Ground-state bootstrap of coupled anharmonic modes

On the whole of ℝ², with ħ = 1, H = ½(p_x² + p_y²) + V and
  V = 0.5x² + x⁴ + 2y² + 2x²y − 0.5xy.
Bound the ground energy E₀ on both sides.

Bounds, including derived ones, are rounded outwards (lower ones down, upper ones up). Widths and growth factors come from the printed numbers, and keep two significant digits.

The partial derivatives of V are
  V_x = 4x³ + 4xy + x − 0.5y
  V_y = 2x² − 0.5x + 4y
Stationarity, ⟨[H, O]⟩ = 0, gives
  O = xp_x: ⟨p_x²⟩ = 4⟨x⁴⟩ + 4⟨x²y⟩ + ⟨x²⟩ − 0.5⟨xy⟩
  O = yp_y: ⟨p_y²⟩ = 2⟨x²y⟩ − 0.5⟨xy⟩ + 4⟨y²⟩
  O = p_x: 4⟨x³⟩ + 4⟨xy⟩ + ⟨x⟩ − 0.5⟨y⟩ = 0
  O = p_y: 2⟨x²⟩ − 0.5⟨x⟩ + 4⟨y⟩ = 0
So E₀ = ⟨ε⟩, with ε = 3x⁴ + 5x²y + x² − xy + 4y².

Every state has ⟨O†O⟩ ≥ 0, and the ground state also has ⟨O†[H, O]⟩ ≥ 0, as O cannot lower its energy. For O = ∂_x + W, with a polynomial W, these are ⟨P⟩ ≥ 0 and ⟨N⟩ ≥ 0, where
  P = xV_x + W² − W_x, N = ½V_xx − 2WV_x + 0.5|∇W|², and likewise in the other variables.

From below:
  O = ∂_x + 0.03 + 1.3x − 0.22y: P₁ = 4x⁴ + 4x²y + 2.69x² − 1.072xy + 0.0484y² + 0.078x − 0.0132y − 1.2991
  O = ∂_y − 0.1x + 1.9y + 0.99x²: P₂ = 0.9801x⁴ − 0.198x³ + 5.762x²y + 0.01x² − 0.88xy + 7.61y² − 1.9
  ε − 0.5P₁ − 0.5P₂ = 0.50995x⁴ + 0.099x³ + 0.119x²y − 0.35x² − 0.024xy + 0.1708y² − 0.039x + 0.0066y + 1.59955
This equals 1.53 + vᵀGv, where the positive pivots of G's Gaussian elimination show that it is a sum of squares:
  v = (y, x², x, 1), G = [0.1708, 0.0595, −0.012, 0.0033; 0.0595, 0.50995, 0.0495, −0.18; −0.012, 0.0495, 0.01, −0.0195; 0.0033, −0.18, −0.0195, 0.06955], pivots ≈ 0.17, 0.49, 0.0033, 0.0023
Hence E₀ ≥ 1.53.

From above:
  O = ∂_x + 1.58 − 0.023x − 0.148y − 2.5x² + 1.38xy + 1.38x³: P₃ = 1.9044x⁶ − 6.9x⁵ + 3.8088x⁴y + 10.18652x⁴ − 7.30848x³y + 1.9044x²y² + 4.4758x³ + 4.67652x²y − 0.40848xy² − 11.039471x² + 3.867608xy + 0.021904y² + 4.92732x − 1.84768y + 2.5194
  O = ∂_x + 2.62x − 0.071y + 0.02x² + 0.064xy + 0.064x³: N₄ = −0.512x⁶ − 0.16x⁵ − 1.024x⁴y − 21.069568x⁴ + 0.472x³y − 0.512x²y² − 0.03232x³ − 21.055712x²y + 0.632xy² + 1.265888x² + 2.76456xy − 0.068952y² + 0.100256x + 2.16768y + 3.9347205
  O = ∂_y + 0.019 − 0.258x + 2.01y + 0.975x² + 0.106xy + 0.106x³: P₅ = 0.011236x⁶ + 0.2067x⁵ + 0.022472x⁴y + 0.895929x⁴ + 0.63282x³y + 0.011236x²y² − 0.499072x³ + 5.864804x²y + 0.42612xy² + 0.103614x² − 1.533132xy + 8.0401y² − 0.115804x + 0.07638y − 2.009639
  O = ∂_y + 0.071x + 1.99y − 0.014x² − 0.095xy − 0.095x³: N₆ = 0.38x⁵ + 0.0016125x⁴ + 1.14x³y − 0.29002x³ − 7.915925x²y + 0.76xy² + 0.0556695x² + 1.42466xy − 15.9154875y² − 0.191038x − 0.006745y + 3.9825705
  −ε − 0.0013P₃ − 0.206N₄ − 0.0598P₅ − 0.331N₆ − 0.072V_x − 0.053V_y = 0.1023243672x⁶ − 0.09621066x⁵ + 0.2046487344x⁴y + 1.2729782403x⁴ − 0.502913612x³y + 0.1023243672x²y² − 0.1613194944x³ + 1.6008530918x²y − 0.406702952xy² − 1.3770443374x² − 0.2424084168xy + 0.8014040193y² − 0.0023995948x − 0.622475025y − 2.0118820663
This equals −2.48 + vᵀGv:
  v = (x³ + xy, y, x², x, 1), G = [0.1023243672, −0.203351476, −0.04810533, 0.0293, −0.0454; −0.203351476, 0.8014040193, 0.7711265459, −0.0758042084, −0.3112375125; −0.04810533, 0.7711265459, 1.2143782403, −0.0352597472, −0.696; 0.0293, −0.0758042084, −0.0352597472, 0.0149556626, −0.0011997974; −0.0454, −0.3112375125, −0.696, −0.0011997974, 0.4681179337], pivots ≈ 0.10, 0.40, 0.043, 0.0042, 0.014
Hence E₀ ≤ 2.48.

Give weight 1 to x and weight 2 to y and each momentum. Both conditions, for all O up to a total weight, and stationarity, for products of two such O, form a semidefinite program in the moments. Its least and greatest ⟨H⟩ bound E₀, and its duals are checked exactly. The width between the bounds is relative to the zero-point energy, E₀ − min V ≈ 1.74.

constraints | free moments | lower | upper | width | seconds
⟨V⟩ with position moments only | 8 | −0.0001 | none | — | 0.008
weight 2, without ⟨O†[H, O]⟩ ≥ 0 | 6 | 1.57 | none | — | 0.01
weight 2 (6 operators) | 7 | 1.57 | 2.16 | 0.34 | 0.03
weight 3 (10 operators) | 15 | 1.7361 | 1.754 | 0.010 | 0.03
weight 4 (20 operators) | 24 | 1.7379421 | 1.7379536 | 6.6×10⁻⁶ | 0.1
weight 5 (30 operators) | 42 | 1.73794514 | 1.73794534 | 1.1×10⁻⁷ | 0.3

Trial states give E₀ ≤ 1.769 (Hartree product) and E₀ ≤ 1.73794522 (44 oscillator states a variable). The bootstrap's upper bound passes the first at weight 3.

With constraints left out at weight 4, each bound's distance from the opposite end of the best interval, [1.73794514, 1.73794522], grows by the factor in brackets:

restriction | lower | upper
momenta appear in no product | 1.7328 (×1600) | 2.13 (×46000)
no product of two momenta | 1.737848 (×31) | 1.738033 (×10)
no O above weight 2 mixes variables | 1.7290 (×2900) | 1.764 (×3100)
⟨O†O⟩ only to weight 3 | 1.73757 (×120) | 1.73868 (×87)
no O of weight 4 acts on x | 1.7369 (×340) | 1.753 (×1800)

The same constraints bound other means. The further columns are uncertified.

mean of | certified at weight 4 | a loose optimum at weight 2, without ⟨O†[H, O]⟩ ≥ 0 | Hartree product state
x | [−0.04631, −0.04626] | −0.056 | −0.021
y | [−0.15131, −0.15128] | −0.20 | −0.14
x² | [0.29100, 0.29104] | 0.39 | 0.27
y² | [0.28526, 0.28527] | 0.30 | 0.27
xy | [0.03473, 0.03475] | 0.054 | 0.0029
x⁴ | [0.23372, 0.23375] | 0.16 | 0.20
p_x² | [0.92011, 0.92014] | 0.66 | 0.93

The covariance of x and y is in [0.02772, 0.02776], so they are correlated. The variance of x is at least 0.288, so the dipole sum rule makes its polarizability at least 4 × 0.288² ≥ 0.331. The harmonic approximation min V + ½Σω, with min V ≈ 0 and ω ≈ 0.96, 2.02, gives 1.49, which is provably too low.